LiH³⁺ at a bond length of 2: bounding the mean inverse distance from the nucleus of charge 1 from both sides by a moment bootstrap

An electron moves around two fixed nuclei on the z axis: A, of charge 3, at z = −1, and B, of charge 1, at z = 1. Its distances are a from A and b from B. E is the ground-state energy. In atomic units, without the constant Coulomb energy between A and B,
  H = −∇²/2 + V, with V = −3/a − 1/b.
Take it as known from a trial state that E ≤ −5.00204. The trial state's other means are not bounds, however. The task is to bound the mean inverse distance from the nucleus of charge 1 in the exact state, without a basis set.

The configurations are |a − b| ≤ 2 ≤ a + b. Let c = (a² + b² − 4)/(2ab), the cosine of the angle between the directions to A and B. The lowest state is unique and has no nodes, so it is a function of a and b. With Δ = ∇²,
  |∇a|² = 1, |∇b|² = 1, ∇a·∇b = c, Δa = 2/a, Δb = 2/b.
The quantity to bound is the mean of O = 1/b. In the trial state, which comes from a large variational calculation, this mean is about 0.504 (computed).

Let ψ be the lowest state, ⟨X⟩ the mean of X with weight |ψ|², and g = ∇ ln ψ. For any function f, ⟨f(H − E)⟩ = 0, which after integrating by parts reads
  ⟨f|g|²/2 + f(V − E) − Δf/4⟩ = 0.
For any vector field Y, integrating by parts gives
  ⟨Y·g + div Y/2⟩ = 0,
where div(h∇v) = ∇h·∇v + hΔv. Here Y and ∇f must stay bounded near the charges, have no jumps, and grow at most like a power, so that no boundary term is left. The bootstrap keeps a few of these identities, forgets that they come from a wave function, and allows any probability distribution of the configuration and of g that satisfies them. The bound is the most extreme mean of any allowed distribution. An identity that this distribution already satisfies can't improve it alone. One that it violates may not either, if other distributions tie with it. To prove a bound, add the identities with multipliers, so that f and Y become sums. Completing the square in g gives
  ⟨f(V − E) − Δf/4 + div Y/2 − |Y|²/(2f)⟩ ≤ 0, provided that f ≥ 0.
As f ≥ 0, this stays true with E raised to −5.00204. Call the function in these brackets U. Then if O + U ≥ C everywhere, ⟨O⟩ ≥ C, and if O − U ≤ C everywhere, ⟨O⟩ ≤ C. “Proved” means that this was verified rigorously for all configurations by Bernstein subdivision. Proved bounds are rounded outwards. Limits are for ε → 0⁺, and a vanishing probability can still add to a mean that is large there. The distributions are rounded, so they meet even the kept identities only to within about 3% of their terms.

Each round scans a list of 26 simple identities for single additions, taking each f with its matching Y. It also looks for groups, by adding all the identities up to some degree and, if they gain, dropping the least useful in turn. It sets aside additions that gain too little, are numerically doubtful, or would bring more than 6 new identities or 14 in all. Of the rest it keeps the one with the largest estimate of ln(old gap/new gap)/(n + 1), even if another has a better bound. Here n is the number of identities added, and the gap is to the trial state's mean of O. Any other additions shown are picked afterwards, and only if their bounds are worse and don't nearly tie. The tests on the distributions also come afterwards, and play no part in the choice.

First the lower bound. Start with (1), (2) and (3):
  (1) f = 1: ⟨|g|²⟩/2 − 3⟨1/a⟩ − ⟨1/b⟩ − E = 0.
  (2) Y = ∇a: ⟨∇a·g⟩ + ⟨1/a⟩ = 0.
  (3) Y = ∇b: ⟨∇b·g⟩ + ⟨1/b⟩ = 0.
With f = 1 and Y = 3∇a, ⟨O⟩ ≥ 0.502 is proved.
The allowed distribution with the smallest ⟨O⟩ is about this one (computed), which no wave function has:
  probability 0.561 at a = 0.5, b = 2.5 (on the axis, on the side of A), with g = −3∇a
  probability 0.42 at a = 0.25, b = 1.75 (between A and B, on the side of A), with g = −3∇a
  probability 0.019 at a = 2.5, b = 0.5 (on the axis, on the side of B), with g = −3∇a
  probability 0.2ε at a = ε, b = 2 + ε (at A), with g = −3∇a

Round 1. Some of the candidate identities, tested on this distribution with E = −5.00204:
  (4) f = b: ⟨b|g|²⟩/2 − ⟨1/b⟩/2 − 1 − 3⟨b/a⟩ − E⟨b⟩ = 0.
    Here the left side is 9.7 − 0.3 − 1.0 − 18.4 + 10.7 ≈ 0.7.
  (5) Y = b∇a: ⟨b∇a·g⟩ + ⟨b/a⟩ + ⟨c⟩/2 = 0.
    Here the left side is −6.44 + 6.15 + 0.08 ≈ −0.21.
  (6) Y = a∇a: ⟨a∇a·g⟩ + 3/2 = 0.
    Here the left side is −1.30 + 1.50 ≈ 0.20.
  (7) f = a²: ⟨a²|g|²⟩/2 − 3/2 − ⟨a²/b⟩ − 3⟨a⟩ − E⟨a²⟩ = 0.
    Here the left side is 1.28 − 1.50 − 0.31 − 1.30 + 1.43 ≈ −0.40.
  (8) Y = a²∇a: ⟨a²∇a·g⟩ + 2⟨a⟩ = 0.
    Here the left side is −0.856 + 0.866 ≈ 0.010.
  (9) Y = a²∇b: ⟨a²∇b·g⟩ + ⟨a²/b⟩ + ⟨ac⟩ = 0.
    Here the left side is −0.698 + 0.309 + 0.223 ≈ −0.166.
  (10) f = a: ⟨a|g|²⟩/2 − ⟨1/a⟩/2 − 3 − ⟨a/b⟩ − E⟨a⟩ = 0.
    Here the left side is 1.95 − 1.50 − 3.00 − 0.27 + 2.17 ≈ −0.65.
  (11) Y = a∇b: ⟨a∇b·g⟩ + ⟨a/b⟩ + ⟨c⟩/2 = 0.
    Here the left side is −0.669 + 0.267 + 0.080 ≈ −0.322.
  (12) Y = b∇b: ⟨b∇b·g⟩ + 3/2 = 0.
    Here the left side is −2.03 + 1.50 ≈ −0.53.
  (13) f = ab: ⟨ab|g|²⟩/2 − ⟨a/b⟩/2 − ⟨b/a⟩/2 − ⟨a⟩ − 3⟨b⟩ − ⟨c⟩/2 − E⟨ab⟩ = 0.
    Here the left side is 4.09 − 0.13 − 3.07 − 0.43 − 6.44 − 0.08 + 4.55 ≈ −1.51.
  (14) Y = ab∇a: ⟨ab∇a·g⟩ + 3⟨b⟩/2 + ⟨ac⟩/2 = 0.
    Here the left side is −2.73 + 3.22 + 0.11 ≈ 0.60.
  (15) Y = ab∇b: ⟨ab∇b·g⟩ + 3⟨a⟩/2 + ⟨bc⟩/2 = 0.
    Here the left side is −1.62 + 0.65 + 0.34 ≈ −0.63.
Adding identities to those kept so far would give (computed):
  (7), (8) and (9): no gain (meaning under about 1% of what is left to gain)
  (6), (10) and (11): no gain
  (4), (5), (6) and (12): ⟨O⟩ ≥ 0.50352
  (13), (14) and (15): no gain
Keep (4), (5), (6) and (12). Leaving one of them out would give, for example (computed):
  (4), (5) and (6) alone: ⟨O⟩ ≥ 0.50304
  (4), (5) and (12) alone: ⟨O⟩ ≥ 0.50221
With f = 0.9907 + 0.1108b and Y = (2.937 − 0.0016a + 0.35b)∇a + (0.0615 + 0.0013b)∇b, ⟨O⟩ ≥ 0.50349 is proved.
The allowed distribution with the smallest ⟨O⟩ is about this one (computed), which no wave function has:
  probability 0.407 at a = 0.327, b = 1.891 (on the side of A), with g = −3∇a − 0.053∇b
  probability 0.37 at a = 0.42, b = 2.42 (on the axis, on the side of A), with g = −3.01∇a − 0.051∇b
  probability 0.17 at a = 0.2, b = 1.8 (between A and B, on the side of A), with g = −3∇a − 0.054∇b
  probability 0.053 at a = 3.3, b = 1.3 (on the axis, on the side of B), with g = −2.98∇a − 0.056∇b

Round 2. Some of the candidate identities, tested on this distribution with E = −5.00204:
  (10) as above.
    Here the left side is 2.28 − 1.50 − 3.00 − 0.29 + 2.49 ≈ −0.02.
  (11) as above.
    Here the left side is −0.811 + 0.288 + 0.074 ≈ −0.449.
  (13) as above.
    Here the left side is 4.20 − 0.14 − 3.02 − 0.50 − 6.12 − 0.07 + 4.58 ≈ −1.07.
  (14) as above.
    Here the left side is −2.77 + 3.06 + 0.13 ≈ 0.42.
  (7) as above.
    Here the left side is 3.19 − 1.50 − 0.50 − 1.49 + 3.47 ≈ 3.17.
  (16) f = b³: ⟨b³|g|²⟩/2 − 3⟨b⟩ − 3⟨b³/a⟩ − ⟨b²⟩ − E⟨b³⟩ = 0.
    Here the left side is 41.7 − 6.1 − 77.7 − 4.3 + 45.5 ≈ −0.9.
  (17) Y = b³∇a: ⟨b³∇a·g⟩ + ⟨b³/a⟩ + 3⟨b²c⟩/2 = 0.
    Here the left side is −27.5 + 25.9 + 2.0 ≈ 0.4.
  (18) Y = b³∇b: ⟨b³∇b·g⟩ + 5⟨b²⟩/2 = 0.
    Here the left side is −11.5 + 10.7 ≈ −0.8.
  (8) as above.
    Here the left side is −2.10 + 0.99 ≈ −1.11.
  (19) f = a²b: ⟨a²b|g|²⟩/2 − ⟨a²/b⟩/2 − 3⟨b⟩/2 − ⟨a²⟩ − 3⟨ab⟩ − ⟨ac⟩ − E⟨a²b⟩ = 0.
    Here the left side is 4.62 − 0.25 − 3.06 − 0.69 − 2.75 − 0.26 + 5.02 ≈ 2.63.
  (20) Y = a²b∇a: ⟨a²b∇a·g⟩ + 2⟨ab⟩ + ⟨a²c⟩/2 = 0.
    Here the left side is −3.04 + 1.83 + 0.31 ≈ −0.90.
  (21) Y = a²b∇b: ⟨a²b∇b·g⟩ + 3⟨a²⟩/2 + ⟨abc⟩ = 0.
    Here the left side is −2.67 + 1.04 + 0.48 ≈ −1.15.
Adding identities to those kept so far would give (computed):
  (11): ⟨O⟩ ≥ 0.50362
  (16), (17) and (18): ⟨O⟩ ≥ 0.50363
  (19), (20) and (21): ⟨O⟩ ≥ 0.50355
  (7), (8), (10), (11), (13) and (14): ⟨O⟩ ≥ 0.50385
  (10) and (11): ⟨O⟩ ≥ 0.50364
Keep (7), (8), (10), (11), (13) and (14). Leaving one of them out would give, for example (computed):
  (7), (10), (11), (13) and (14) alone: ⟨O⟩ ≥ 0.50374
  (8), (10), (11), (13) and (14) alone: ⟨O⟩ ≥ 0.50374
With f = 1.237584 − 0.047a + 0.10474b − 0.031a² + 0.0327ab and Y = (3.6704 − 0.1773a + 0.34b − 0.1a² + 0.1ab)∇a + (0.0627 + 0.0442a − 0.0005b)∇b, ⟨O⟩ ≥ 0.50383 is proved.
One more round was tried, but did not end in a better proved bound.

Now the upper bound. Start with (1), (2) and (3).
With f = 0.4 and Y = 1.2∇a + 1.4∇b, ⟨O⟩ ≤ 6.5 is proved.
The allowed distribution with the largest ⟨O⟩ is about this one (computed), which no wave function has:
  probability 1 at a = 0.5, b = 2.5 (on the axis, on the side of A), with g = −3∇a − 3.5∇b
  probability 6ε at a = 2 + ε, b = ε (at B), with g = −3∇a − 3.5∇b
  probability 4.4ε at a = ε, b = 2 + ε (at A), with g = −3∇a − 3.5∇b

Round 1. Some of the candidate identities, tested on this distribution with E = −5.00204:
  (10) as above.
    Here the left side is 10.6 − 3.2 − 3.0 − 12.2 + 2.5 ≈ −5.3.
  (6) as above.
    Here the left side is −3.25 + 1.50 ≈ −1.75.
  (11) as above.
    Here the left side is −3.3 + 12.2 + 0.5 ≈ 9.4.
  (4) as above.
    Here the left side is 52.8 − 3.2 − 1.0 − 41.4 + 12.5 ≈ 19.7.
  (5) as above.
    Here the left side is −16.3 + 13.8 + 0.5 ≈ −2.0.
  (12) as above.
    Here the left side is −16.3 + 1.5 ≈ −14.8.
  (13) as above.
    Here the left side is 26.4 − 6.1 − 6.9 − 0.5 − 7.5 − 0.5 + 6.3 ≈ 11.2.
  (14) as above.
    Here the left side is −8.13 + 3.75 + 0.25 ≈ −4.13.
  (15) as above.
    Here the left side is −8.13 + 0.75 + 1.25 ≈ −6.13.
Adding identities to those kept so far would give (computed):
  (6), (10) and (11): ⟨O⟩ ≤ 1.0
  (4), (5) and (12): ⟨O⟩ ≤ 1.2
  (13), (14) and (15): no gain
Keep (6), (10) and (11). Leaving one of them out would give, for example (computed):
  (6) and (10) alone: no gain
  (10) and (11) alone: ⟨O⟩ ≤ 1.1
With f = 0.384 + 0.07a and Y = (1.37 − 0.6a)∇a + (0.8a − 0.07)∇b, ⟨O⟩ ≤ 1.04 is proved.

Round 2. Some of the candidate identities:
  (22) f = b²: ⟨b²|g|²⟩/2 − 3/2 − 3⟨b²/a⟩ − ⟨b⟩ − E⟨b²⟩ = 0.
  (23) Y = b²∇a: ⟨b²∇a·g⟩ + ⟨b²/a⟩ + ⟨bc⟩ = 0.
  (24) Y = b²∇b: ⟨b²∇b·g⟩ + 2⟨b⟩ = 0.
Adding identities to those kept so far would give (computed):
  (22), (23) and (24): ⟨O⟩ ≤ 0.88
  (12): ⟨O⟩ ≤ 0.87
  (4), (5) and (12): ⟨O⟩ ≤ 0.83
  (5): ⟨O⟩ ≤ 0.96
  (13), (14) and (15): ⟨O⟩ ≤ 0.62
Keep (13), (14) and (15). Leaving one of them out would give, for example (computed):
  (13) and (15) alone: ⟨O⟩ ≤ 0.95
  (13) and (14) alone: ⟨O⟩ ≤ 0.97
With f = 0.638 + 0.03a + 0.042ab and Y = (2 − 0.8a + 0.5ab)∇a + (0.06 + 0.9a − 0.4ab)∇b, ⟨O⟩ ≤ 0.617 is proved.
The allowed distribution with the largest ⟨O⟩ is about this one (computed), which no wave function has:
  probability 0.767 at a = 0.382, b = 1.928 (on the side of A), with g = −3.03∇a − 0.16∇b
  probability 0.16 at a = 0.16, b = 2.16 (on the axis, on the side of A), with g = −3.11∇a − 0.1∇b
  probability 0.053 at a = 2.24, b = 0.39 (on the side of B), with g = −0.869∇a − 2.33∇b
  probability 0.02 at a = 4, b = 4 (in the midplane), with g = −4.76∇a + 1.92∇b

Round 3. Some of the candidate identities, tested on this distribution with E = −5.00204:
  (24) as above.
    Here the left side is −2.79 + 3.85 ≈ 1.06.
  (25) f = ab²: ⟨ab²|g|²⟩/2 − 3⟨a⟩/2 − ⟨b²/a⟩/2 − ⟨ab⟩ − 3⟨b²⟩ − ⟨bc⟩ − E⟨ab²⟩ = 0.
    Here the left side is 12.3 − 0.8 − 6.1 − 1.0 − 11.8 − 0.3 + 12.5 ≈ 4.8.
  (26) Y = ab²∇b: ⟨ab²∇b·g⟩ + 2⟨ab⟩ + ⟨b²c⟩/2 = 0.
    Here the left side is −3.18 + 1.97 + 0.38 ≈ −0.83.
  (5) as above.
    Here the left side is −5.86 + 6.06 + 0.07 ≈ 0.27.
  (8) as above.
    Here the left side is −1.98 + 1.03 ≈ −0.95.
  (27) Y = ab²∇a: ⟨ab²∇a·g⟩ + 3⟨b²⟩/2 + ⟨abc⟩ = 0.
    Here the left side is −7.65 + 5.89 + 0.31 ≈ −1.45.
Adding identities to those kept so far would give (computed):
  (24): ⟨O⟩ ≤ 0.605
  (5): ⟨O⟩ ≤ 0.589
  (8): ⟨O⟩ ≤ 0.580
  (25), (26) and (27): ⟨O⟩ ≤ 0.546
Keep (25), (26) and (27). Leaving one of them out would give, for example (computed):
  (25) and (26) alone: ⟨O⟩ ≤ 0.548
  (25) and (27) alone: ⟨O⟩ ≤ 0.593
With f = 0.2625 + 0.327a − 0.203ab + 0.03ab² and Y = (0.82 + 0.002a + 0.16ab − 0.06ab²)∇a + (0.054 + 0.83a − 0.7ab + 0.14ab²)∇b, ⟨O⟩ ≤ 0.547 is proved.
The allowed distribution with the largest ⟨O⟩ is about this one (computed), which no wave function has:
  probability 0.488 at a = 0.444, b = 1.715 (on the side of A), with g = −2.96∇a − 0.25∇b
  probability 0.39 at a = 0.23, b = 2.23 (on the axis, on the side of A), with g = −3.11∇a − 0.17∇b
  probability 0.063 at a = 0.385, b = 1.615 (between A and B, on the side of A), with g = −2.94∇a − 0.27∇b
  probability 0.039 at a = 2.735, b = 2.205 (on the side of B), with g = −2.99∇a + 0.11∇b
  probability 0.019 at a = 3.9, b = 1.9 (on the axis, on the side of B), with g = −2.56∇a − 0.16∇b
  probability 0.001 at a = 5, b = 5 (in the midplane), with g = 4.66∇a − 7.34∇b
  probability 0.019ε at a = 2 + ε, b = ε (at B), with g = −0.899∇a − 1.87∇b

Round 4. Some of the candidate identities, tested on this distribution with E = −5.00204:
  (12) as above.
    Here the left side is −1.67 + 1.50 ≈ −0.17.
  (17) as above.
    Here the left side is −23.7 + 25.2 + 1.8 ≈ 3.3.
  (5) as above.
    Here the left side is −5.84 + 5.97 + 0.05 ≈ 0.18.
Adding identities to those kept so far would give (computed):
  (12): ⟨O⟩ ≤ 0.544
  (17): ⟨O⟩ ≤ 0.531
  (5): ⟨O⟩ ≤ 0.535
Keep (17). With f = 0.5099 + 0.205a − 0.123ab + 0.02ab² and Y = (1.47 − 0.4a + 0.5ab − 0.13ab² + 0.01b³)∇a + (0.078 + 0.87a − 0.73ab + 0.14ab²)∇b, ⟨O⟩ ≤ 0.532 is proved.

Together, 0.50383 ≤ ⟨O⟩ ≤ 0.532.